Young-diagram inequalities for an SU(5) strip with three sites, two triangles and one pendant site per cell

For each n ∈ ℤ, the sites aₙ, bₙ and cₙ have five states (colours), P swaps two sites, and

H = Σₙ [2 [P(aₙ, bₙ) + P(aₙ, cₙ) + P(cₙ, aₙ₊₁) + P(cₙ, cₙ₊₁)] + P(aₙ, aₙ₊₁)].

Bound the ground-state energy per cell, e, in exact rationals.

Bounds are rounded outwards (lower ones down, upper ones up). The gap and percentages come from the printed bounds.

Averaged over n, let x = ⟨P(aₙ, bₙ)⟩, y = ⟨P(aₙ, cₙ) + P(cₙ, aₙ₊₁)⟩/2, z = ⟨P(aₙ, aₙ₊₁)⟩ and u = ⟨P(cₙ, cₙ₊₁)⟩, so that e = 2x + 4y + z + 2u. A block here is two groups of sites, with one coupling inside each and one between them. The sum P(A) of all swaps in a group equals Σ(column − row) over the boxes of its Young diagram, which has at most five rows and is written by row lengths. The swaps across are P(A; B) = P(A ∪ B) − P(A) − P(B), and α⊗β → γ gives the diagrams of A, B and A ∪ B. A block's lowest level, averaged over its images under the lattice's symmetries, is a linear inequality on the means, and a linear program combines these.

Single bonds give x ≥ −1, y ≥ −1, z ≥ −1 and u ≥ −1, so e ≥ −2 − 4 − 1 − 2 = −9. Such blocks of three, four or five gain nothing in x, y, z and u alone.

Blocks of up to six sites:
- P(a₁, c₁, b₂, c₂, a₃; a₂) is least for [2111]⊗[1] → [21111], at −9 + 5 = −4, so x + 2y + 2z ≥ −4 (the last optimum had −5).
- 2P(a₁, a₂; c₁) − P(a₁, a₂) is least for [11]⊗[1] → [111], at 2(−3 + 1) − (−1) = −3, tied with [2]⊗[1] → [21], so 4y − z ≥ −3.
Then e = (6/5)x + (4/5)(x + 2y + 2z) + (3/5)(4y − z) + 2u ≥ −6/5 − 16/5 − 9/5 − 2 = −41/5 = −8.2. An optimal point is x = −1, y = −9/10, z = −3/5, u = −1.

Bring in the uncoupled p = ⟨P(bₙ, cₙ) + P(cₙ, bₙ₊₁)⟩/2, which must cancel in the end:
- 2P(b₁, c₁; a₁) − P(b₁, c₁) is least for [11]⊗[1] → [111], at 2(−3 + 1) − (−1) = −3, tied with [2]⊗[1] → [21], so 2x + 2y − p ≥ −3.
- P(c₁, a₂, b₂, a₃, c₃; c₂) is least for [2111]⊗[1] → [21111], at −9 + 5 = −4, so 2y + 2u + p ≥ −4.
Then e = (1/2)(x + 2y + 2z) + (3/4)(2x + 2y − p) + (3/4)(2y + 2u + p) + (1/2)u ≥ −2 − 9/4 − 3 − 1/2 = −31/4 = −7.75. An optimal point is x = −1, y = −3/4, z = −3/4, u = −1, p = −1/2.

Bring in the uncoupled q = ⟨P(aₙ, cₙ₊₁) + P(cₙ, aₙ₊₂)⟩/2, which must cancel in the end:
- P(c₁, b₂, a₃, c₃; a₂, c₂) − P(a₂, c₂) is least for [1111]⊗[2] → [21111], at (−9 + 6 − 1) − 1 = −5, tied with [211]⊗[11] → [21111], [211]⊗[2] → [2211] and [22]⊗[2] → [222], so x + y + z + 2u + p + q ≥ −5.
- 3P(c₁, b₂, c₂; a₂) − P(c₁, b₂, c₂) is least for [111]⊗[1] → [1111], at 3(−6 + 3) − (−3) = −6, tied with [21]⊗[1] → [211] and [3]⊗[1] → [31], so 3x + 6y − u − 2p ≥ −6.
- 2P(c₁, a₃; c₂) − P(c₁, a₃) is least for [11]⊗[1] → [111], at 2(−3 + 1) − (−1) = −3, tied with [2]⊗[1] → [21], so 2y + 2u − q ≥ −3.
Then e = (1/3)(x + 2y + 2z) + (1/3)(x + y + z + 2u + p + q) + (1/12)(3x + 6y − u − 2p) + (13/24)(2x + 2y − p) + (3/8)(2y + 2u + p) + (1/3)(2y + 2u − q) ≥ −4/3 − 5/3 − 1/2 − 13/8 − 3/2 − 1 = −61/8 = −7.625. An optimal point is x = −1, y = −7/8, z = −5/8, u = −3/4, p = −3/4, q = −1/4.

All two-group blocks of up to six among seven consecutive sites (ordered a₁, b₁, c₁, a₂, …), with 13 unknowns, give e ≥ −7.5771 from 10 inequalities, a separate certificate that is not printed. The uncoupled p and q were picked with hindsight, by trying subsets of the means in this program's certificate.

From above, take products of antisymmetrized blocks. A swap is −1 inside one, and between blocks its mean is the chance of equal colours. Periods of 1, 2, 3 and 4 cells were searched.
- Single sites, repeated every two cells: give colour 1 to a₁, b₂, colour 2 to b₁, c₁, colour 3 to a₂ and colour 4 to c₂. Then x = 0, y = 0, z = 0 and u = 0, so e ≤ 0.
- Pairs, repeated every four cells: antisymmetrize a₁b₁ in colours {1, 2}, a₂b₂ in colours {1, 3}, c₂c₃ in colours {1, 2}, a₃b₃ in colours {4, 5}, a₄b₄ in colours {1, 3} and c₄c₅ in colours {4, 5}. Then x = −1, y = (6×0 + 2×1/4)/8 = 1/16, z = (2×1/4 + 2×0)/4 = 1/8 and u = (2×0 − 2×1)/4 = −1/2, so e ≤ −21/8 = −2.625.
- Up to five sites, repeated every three cells: antisymmetrize a₁b₁c₁a₂b₂ in a singlet and c₂a₃b₃c₃ in colours {1, 2, 3, 4}. Then x = −1, y = (−4×1 + 2×1/5)/6 = −3/5, z = (−1 + 2×1/5)/3 = −1/5 and u = (2×1/5 − 1)/3 = −1/5, so e ≤ −5.

Numerically, weighted clusters of 7 sites certify e ≥ −7.273 (0.1 s for the best cluster tried), and a matrix-product state of bond dimension 32 certifies e ≤ −5.830 (18 s). The gap between the rational bounds −7.5771 (from all two-group blocks) and −5 is 2.58, about 34% of the best upper bound's depth below the infinite-temperature energy of 1.8.

The matrix-product state has x = −0.819, y = −0.768, z = −0.228, u = −0.446, p = −0.417 and q = 0.085 (uncertified).

With coupling J on the x, y and u bonds, e = Jx + 2Jy + z + Ju. Leaving out the uncoupled pairs, the inequalities above give:

J | optimal x, y, z, u | e ≥
0 to 1/2 | −1, −1/2, −1, −1 | −1 − 3J
1/2 to 4 | −1, −9/10, −3/5, −1 | −3/5 − (19/5)J